Eight bosons on Haldane's sphere at 2l = 10 with Coulomb repulsion

N = 8 bosons share the 11 orbitals of one Landau level on a sphere, a finite shell with l = 5. That is one flux quantum above the value 2l = (3/2) N − 3 of Jain's ν = 2/3 state. With n_m the number of pairs of angular momentum 2l − m (m even), and Haldane's pseudopotentials V_m as coefficients,
H = 0.9674 n₀ + 0.3812 n₂ + 0.2936 n₄ + 0.2576 n₆ + 0.2406 n₈ + 0.2343 n₁₀.
These are the rounded values for 1/r (in units of e²/εℓ) in the n = 0 Landau level, with r the chord in magnetic lengths ℓ and radius √5. There is no neutralizing background. Bound the ground-state energy E.

Bounds are rounded outwards (lower ones down, upper ones up), and the certificate's constant down. Gaps come from the printed numbers, and the shares of the excess are rounded to sum to 100%.

The 6 numbers n_m ≥ 0 sum to 28. Spread evenly over the pair states they give 14.58, the mean energy of all 43,758 states. The occupations 20000400002 of the L_z orbitals give E ≤ 11.86. An unrestricted condensate (70 ms) gives E ≤ 12.73. The best vector in 1,514 occupation states (40 ms) gives E ≤ 10.44. Gaps to the best upper bound are given as shares of the 4.14 gained below that mean.

Minimizing ⟨H⟩ over mean n_m, under conditions that every state obeys, bounds E from below. The rank-k density multipole has the square G_k = 8 + 2 Σ R_k(m) n_m ≥ 0, where the 6j symbol in R_k(m) = 11(−1)^m{5 5 10−m; 5 5 k} makes it a polynomial in x = (10 − m)(11 − m)/60 − 1: R₁ = x, R₂ = (60 x² + x − 20)/39.
With G₁ alone, the minimum 8.99 has n₂ = 8.8 and n₄ = 19.2, where R₁ ≈ 0.200, −0.300 and G₁ = 0. Dually, with rounded multipliers, every V_m ≥ 0.3461 + 0.1752 R₁, and Σ R_k n_m ≥ −4, so E ≥ 28·0.3461 − 4·0.1752 ≥ 8.99.
With G₁ and G₂ alone, the minimum 9.34 has n₂ = 50/3, n₄ = 40/7 and n₁₀ = 118/21, where R₂ ≈ −0.446, −0.382, 1.000 and G₁ = G₂ = 0. Dually, again with rounded multipliers, every V_m ≥ 0.3667 + 0.1815 R₁ + 0.0490 R₂, so E ≥ 28·0.3667 − 4·0.2305 ≥ 9.34.
With G₁, …, G₃ alone, the minimum 9.64 has n₀ ≈ 0.607, n₂ ≈ 16.53, n₆ = 768/91 and n₈ ≈ 2.43, where R₃ ≈ 0.330, −0.338, 0.295, −0.451 and G₁ = G₂ = G₃ = 0.
Each row gives the bound, and the multipole that its minimum violates most, both from unrounded n_m.
conditions | E ≥ | gap | worst multipole | time
G_k, k ≤ 1 | 8.99 | 35% | G₂ = −15 | <1 ms
G_k, k ≤ 2 | 9.34 | 27% | G₃ = −10 | <1 ms
G_k, k ≤ 3 | 9.64 | 19% | all ≥ 0 | <1 ms
Onsager's choice, subtracting the potential's own multipole expansion, gives 8.99 (gap 35%).

A rounded certificate for the full linear program subtracts
0.198 G₁ + 0.132 G₂ + 0.048 G₃
from H, leaving the constant −3.0240 and pair energies ≥ 0.4522. So E ≥ 28·0.4522 − 3.0240 ≥ 9.63. The best trial state's excess of 0.81 over that sits, by unrounded values, in G₂ (36%), G₃ (32%), G₁ (16%) and n₄ (15%), with the other 1% in smaller terms. The unrounded certificate, which isn't printed, proves the stronger 9.64.

In all, 9.64 ≤ E ≤ 10.44, with the lower bound from the unrounded certificate.

The mean n_m at each optimum, and the structure factor from all the unrounded n_m (uncertified):
m | x | spread evenly | linear program | best trial
0 | 0.83 | 8.91 | 0.61 | 2.25
2 | 0.20 | 7.21 | 16.53 | 12.19
4 | −0.30 | 5.52 | 0 | 4.84
6 | −0.67 | 3.82 | 8.44 | 5.82
8 | −0.90 | 2.12 | 2.43 | 2.48
10 | −1.00 | 0.42 | 0 | 0.42
G_k/8 for k = 1, …, 10, linear program: 0, 0, 0, 0.79, 3.38, 2.53, 1.12, 1.25, 2.08, 1.68.
Best trial: 0.08, 0.27, 0.66, 1.28, 2.22, 2.05, 1.56, 1.62, 1.82, 1.71.

Adding ⟨H⟩ ≤ 10.44 and extremizing each quantity proves that every ground state has 0.60 ≤ ⟨n₀⟩ ≤ 2.59, 7.83 ≤ ⟨n₂⟩ ≤ 16.96, ⟨G₅⟩ ≤ 27.07 and G₁ ≤ 4.02. As L(L + 1) = 30 G₁, its angular momentum is L ≤ 10, out of a possible 40.